Which solvable potential comes closest to the logarithmic potential for charmonium?

In the continuum in three dimensions, H = −0.625∇² + V(r), in GeV and GeV⁻¹, for two quarks of mass 1.6, with V(r) = 0.75 ln r. With n radial nodes, bound the levels (n = 0, ℓ = 1), (n = 1, ℓ = 0), (n = 1, ℓ = 1) and (n = 2, ℓ = 0) by pointwise comparison with solvable potentials. Errors, in brackets, are relative to the kinetic energy.

Bounds are rounded outwards (lower ones down, upper ones up). Errors and the gap come from the printed numbers.

Let U be V plus the centrifugal term. If U − W ≥ c everywhere, min–max puts each level above c plus W's level, and U − W ≤ c puts it below. Each c is proved in interval arithmetic, for rounded parameters. Only some of the forms tried are listed. On each side the last is the best, leaving aside any that barely improves on a simpler one. Errors are measured from the middle of the node count's interval.

For n = 0, ℓ = 1, U = 0.75 ln r + 1.25/r², and a validated node count gives 1.16248 < E < 1.16249, with a kinetic energy near 0.375.
- The Coulomb form, W = 0.625[s(s − 1)/r² − b/r], has the level 0.625[−b²/(2n + 2s)²]. With s = 2 and b = 3.11: W = 1.25/r² − 1.94375/r and U − W ≥ 1.4642, tightest at r ≈ 2.6. Adding 0.625[−(3.11/4)²] ≈ −0.3778 gives E ≥ 1.086 (20%).
- The Pöschl–Teller form, W = 0.625[α²s(s − 1)/sinh²(αr) − α²b(b + 1) sech²(αr)], has the level 0.625[−α²(b − s − 2n)²] if b > s + 2n. With α = 0.29, s = 1.71 and b = 4.05: W = 0.06381613125/sinh²(0.29r) − 1.07503453125 sech²(0.29r) and U − W ≥ 1.4371, tightest at r ≈ 1.5 and 3.9. Adding 0.625[−(0.29·2.34)²] ≈ −0.2878 gives E ≥ 1.149 (3.6%).
- From below, the search found no gain from moving s away from 2 in the Coulomb form.
- The oscillator form, W = 0.625[s(s − 1)/r² + b²r²], has the level 0.625[b(4n + 2s + 1)]. With s = 2 and b = 0.238: W = 1.25/r² + 0.0354025r² and U − W ≤ 0.5101, tightest at r ≈ 3.3. Adding 0.625[0.238·5] ≈ 0.7438 gives E ≤ 1.254 (24%).
- The trigonometric Rosen–Morse form, W = 0.625[s(s − 1)α²/sin²(αr) − bα cot(αr)], has the level 0.625[−b²/(2n + 2s)² + α²(n + s)²] inside a wall at π/α. With α = 0.27, s = 2.44 and b = 3.57: W = 0.1600884/sin²(0.27r) − 0.6024375 cot(0.27r) and U − W ≤ 1.23424, tightest at r ≈ 1.6 and 3.9. Adding 0.625[0.6588² − (3.57/4.88)²] ≈ −0.06322 gives E ≤ 1.1711 (2.3%).
- From above, the search found no gain from moving s away from 2 in the oscillator form.
The gap is 5.9%. This is how far the two best curves lie from U:
r | 1.1 | 1.9 | 3 | 4.3 | 5.9
probability inside r | 2% | 15% | 52% | 85% | 98%
Pöschl–Teller, below | 0.0338 | 0.0053 | 0.0060 | 0.0024 | 0.0528
trigonometric Rosen–Morse, above | 0.0305 | 0.0017 | 0.0031 | 0.0013 | 0.0407

For n = 1, ℓ = 0, U = 0.75 ln r, and a validated node count gives 1.3172 < E < 1.3173, with a kinetic energy near 0.375.
- Coulomb, with s = 1 and b = 3.1: W = −1.9375/r and U − W ≥ 1.4618, tightest at r ≈ 2.6. Adding 0.625[−(3.1/4)²] ≈ −0.3754 gives E ≥ 1.086 (62%).
- Pöschl–Teller, with α = 0.34, s = 0.81 and b = 4.22: W = −0.011119275/sinh²(0.34r) − 1.5915519 sech²(0.34r) and U − W ≥ 1.4025, tightest at r ≈ 0.55 and 4.6. Adding 0.625[−(0.34·1.41)²] ≈ −0.1436 gives E ≥ 1.258 (16%).
- Oscillator, with s = 1 and b = 0.17: W = 0.0180625r² and U − W ≤ 0.7625, tightest at r ≈ 4.6. Adding 0.625[0.17·7] ≈ 0.7438 gives E ≤ 1.507 (51%).
- Trigonometric Rosen–Morse, with α = 0.3, s = 1.48 and b = 2.71: W = 0.03996/sin²(0.3r) − 0.508125 cot(0.3r) and U − W ≤ 1.203, tightest at r ≈ 0.78 and 4.9. Adding 0.625[0.744² − (2.71/4.96)²] ≈ 0.1594 gives E ≤ 1.363 (12%).

For n = 1, ℓ = 1, U = 0.75 ln r + 1.25/r², and a validated node count gives 1.5448 < E < 1.5449, with a kinetic energy near 0.375.
- Coulomb, with s = 2 and b = 4.65: W = 1.25/r² − 2.90625/r and U − W ≥ 1.7659, tightest at r ≈ 3.9. Adding 0.625[−(4.65/6)²] ≈ −0.3754 gives E ≥ 1.390 (41%).
- Pöschl–Teller, with α = 0.21, s = 1.63 and b = 6.23: W = 0.02830393125/sinh²(0.21r) − 1.24149493125 sech²(0.21r) and U − W ≥ 1.7096, tightest at r ≈ 1.5 and 6.2. Adding 0.625[−(0.21·2.6)²] ≈ −0.1863 gives E ≥ 1.523 (5.8%).
- Oscillator, with s = 2 and b = 0.133: W = 1.25/r² + 0.011055625r² and U − W ≤ 0.9465, tightest at r ≈ 5.8. Adding 0.625[0.133·9] ≈ 0.7481 gives E ≤ 1.695 (40%).
- Trigonometric Rosen–Morse, with α = 0.2, s = 2.61 and b = 4.5: W = 0.1050525/sin²(0.2r) − 0.5625 cot(0.2r) and U − W ≤ 1.4767, tightest at r ≈ 1.6 and 6.3. Adding 0.625[0.722² − (4.5/7.22)²] ≈ 0.0830 gives E ≤ 1.560 (4.0%).

For n = 2, ℓ = 0, U = 0.75 ln r, and a validated node count gives 1.6488 < E < 1.6489, with a kinetic energy near 0.375.
- Coulomb, with s = 1 and b = 4.65: W = −2.90625/r and U − W ≥ 1.7659, tightest at r ≈ 3.9. Adding 0.625[−(4.65/6)²] ≈ −0.3754 gives E ≥ 1.390 (69%).
- Pöschl–Teller, with α = 0.24, s = 0.75 and b = 6.57: W = −0.00675/sinh²(0.24r) − 1.7904564 sech²(0.24r) and U − W ≥ 1.6926, tightest at r ≈ 0.59 and 6.9. Adding 0.625[−(0.24·1.82)²] ≈ −0.1192 gives E ≥ 1.573 (20%).
- Oscillator, with s = 1 and b = 0.109: W = 0.007425625r² and U − W ≤ 1.0958, tightest at r ≈ 7.1. Adding 0.625[0.109·11] ≈ 0.7494 gives E ≤ 1.846 (53%).
- Trigonometric Rosen–Morse, with α = 0.2, s = 1.75 and b = 3.8: W = 0.0328125/sin²(0.2r) − 0.475 cot(0.2r) and U − W ≤ 1.513, tightest at r ≈ 0.98 and 7.9. Adding 0.625[0.75² − (3.8/7.5)²] ≈ 0.1911 gives E ≤ 1.705 (15%).

By these comparisons, the step from (n = 0, ℓ = 1) up to (n = 1, ℓ = 0) is between 0.08 and 0.22, which proves their order.